Replacing the long-range repulsion in a 12-dot piece of the triangular lattice by a short-range lower bound

The dots, with one orbital each, lie on a triangular grid:

 1   2   3   4
   5   6       7
         8   9  10  11
                  12

The 17 nearest-neighbour bonds are 1–2–3–4, 5–6, 8–9–10–11–12, 1–5, 2–5, 2–6, 3–6, 4–7, 6–8, 7–9, 7–10 and 10–12. The Hamiltonian is H = −t Σ hᵢⱼ + U Σ nᵢ↑nᵢ↓ + Σ Vᵢⱼnᵢnⱼ, where hᵢⱼ = Σσ (c†ᵢσ cⱼσ + h.c.) hops along a bond. Here t = 1 and U = 4, so energies are in units of t. The last sum has each pair of dots once. At r spacings apart, Vᵢⱼ is 1.6/r rounded to 0.01.

E₀ is the lowest energy of this finite extended Hubbard model with four electrons. How much of the repulsion can a short-range model keep, while staying below it as an operator?

Bounds are rounded outwards (lower ones down, upper ones up), and the uniform repulsion W is rounded down. Errors come from the printed numbers.

Up to one-body terms the repulsion is ½Σᵢⱼ Vᵢⱼnᵢnⱼ, with Vᵢᵢ = U. Some of its rows are:
dot 1: 4.00, 1.60, 0.80, 0.53, 1.60, 0.92, 0.44, 0.60, 0.46, 0.37, 0.30, 0.31
dot 2: 1.60, 4.00, 1.60, 0.80, 1.60, 1.60, 0.60, 0.80, 0.60, 0.46, 0.37, 0.37
dot 3: 0.80, 1.60, 4.00, 1.60, 0.92, 1.60, 0.92, 0.92, 0.80, 0.60, 0.46, 0.44
dot 4: 0.53, 0.80, 1.60, 4.00, 0.60, 0.92, 1.60, 0.80, 0.92, 0.80, 0.60, 0.53
dot 5: 1.60, 1.60, 0.92, 0.60, 4.00, 1.60, 0.53, 0.92, 0.60, 0.44, 0.35, 0.37
dot 6: 0.92, 1.60, 1.60, 0.92, 1.60, 4.00, 0.80, 1.60, 0.92, 0.60, 0.44, 0.46

Put xᵢ = nᵢ − ρᵢ, with ρ = (0.32, 0.51, 0.27, 0.1, 0.42, 0.4, 0.32, 0.09, 0.3, 0.53, 0.37, 0.37) rounded from the density of H's numerical ground state, so that Σxᵢ = 0; all eigenvalues below are on such neutral vectors. If V − W is positive semidefinite on them, dropping ½x·(V − W)x can only lower the energy. This is Onsager's argument, and it leaves the repulsion W and a one-body potential. The simpler model's ground state, tried in the full H, also gives an upper bound. A uniform on-site W can be as large as V's least eigenvalue, 1.791, whose charge pattern is (0.10, 0.06, −0.43, 0.35, −0.27, 0.51, −0.32, −0.36, 0.33, −0.01, 0.04, −0.03). With W = 1.79, the dropped term's mean in H's numerical ground state is spread over V's eigenvectors as follows.

eigenvalue v | ⟨x²⟩ along it | ½(v − 1.79)⟨x²⟩
1.791 | 0.2705 | 0.0001
1.891 | 0.3369 | 0.017
2.014 | 0.4053 | 0.045
2.088 | 0.3274 | 0.049
2.389 | 0.3434 | 0.103
2.547 | 0.2953 | 0.112
2.604 | 0.2787 | 0.113
3.364 | 0.2469 | 0.194
3.939 | 0.1629 | 0.175
4.604 | 0.1742 | 0.245
6.956 | 0.0347 | 0.090

A small semidefinite program then chooses, for each of three ranges, a W that is positive semidefinite on neutral vectors and makes that mean nearly least, and V − W ⪰ 0 is checked exactly after rounding. The longest-ranged W is not shown. The table has each entry where some W isn't 0.

dot or pair | V | W on-site | W up to one bond
1 | 4.00 | 2.14 | 3.28
2 | 4.00 | 2.04 | 2.91
3 | 4.00 | 1.87 | 2.76
4 | 4.00 | 1.06 | 2.94
5 | 4.00 | 2.07 | 2.99
6 | 4.00 | 1.66 | 2.54
7 | 4.00 | 1.99 | 2.54
8 | 4.00 | 1.22 | 2.65
9 | 4.00 | 1.94 | 2.53
10 | 4.00 | 1.93 | 2.88
11 | 4.00 | 2.30 | 3.29
12 | 4.00 | 2.31 | 3.27
1–2 | 1.60 | 0 | 0.75
1–5 | 1.60 | 0 | 0.80
2–3 | 1.60 | 0 | 0.55
2–5 | 1.60 | 0 | 0.64
2–6 | 1.60 | 0 | 0.44
3–4 | 1.60 | 0 | 0.63
3–6 | 1.60 | 0 | 0.38
4–7 | 1.60 | 0 | 0.54
5–6 | 1.60 | 0 | 0.48
6–8 | 1.60 | 0 | 0.42
7–9 | 1.60 | 0 | 0.39
7–10 | 1.60 | 0 | 0.46
8–9 | 1.60 | 0 | 0.47
9–10 | 1.60 | 0 | 0.43
10–11 | 1.60 | 0 | 0.75
10–12 | 1.60 | 0 | 0.74
11–12 | 1.60 | 0 | 0.99

Each interacting model's energy is certified by Cholesky factorization in every spin sector, in about 2.2 s. The best determinant found, which breaks spin symmetry with |n↑ − n↓| up to 0.10, gives −5.500, which is 0.329 above the last row's upper bound. Errors are measured from that bound, as shares of this correlation energy.

W | largest eigenvalue of V − W | dropped term's mean in H's state | Σ⟨nᵢ↑nᵢ↓⟩ in the simpler model | E₀ ≥ | E₀ ≤ | lower bound's error
none (Hartree) | 6.96 | 3.718 | 0.35 | −9.889 | −5.298 | 1234%
uniform on-site | 5.17 | 1.143 | 0.24 | −7.059 | −5.719 | 374%
on-site | 4.91 | 0.888 | 0.22 | −6.845 | −5.641 | 309%
up to one bond | 2.35 | 0.219 | 0.21 | −6.056 | −5.821 | 69%
up to two bonds | 0.37 | 0.090 | 0.21 | −5.920 | −5.828 | 28%
all of V | 0.00 | 0.000 | 0.21 | −5.830 | −5.829 | –

Cutting V off in the fluctuations x, while keeping the one-body potential, isn't safe. Taking U alone or U and the bonds' Vᵢⱼ as W leaves least eigenvalues of −2.21 and −2.29 in V − W, and gives energies of about −3.858 and −5.586, both above E₀.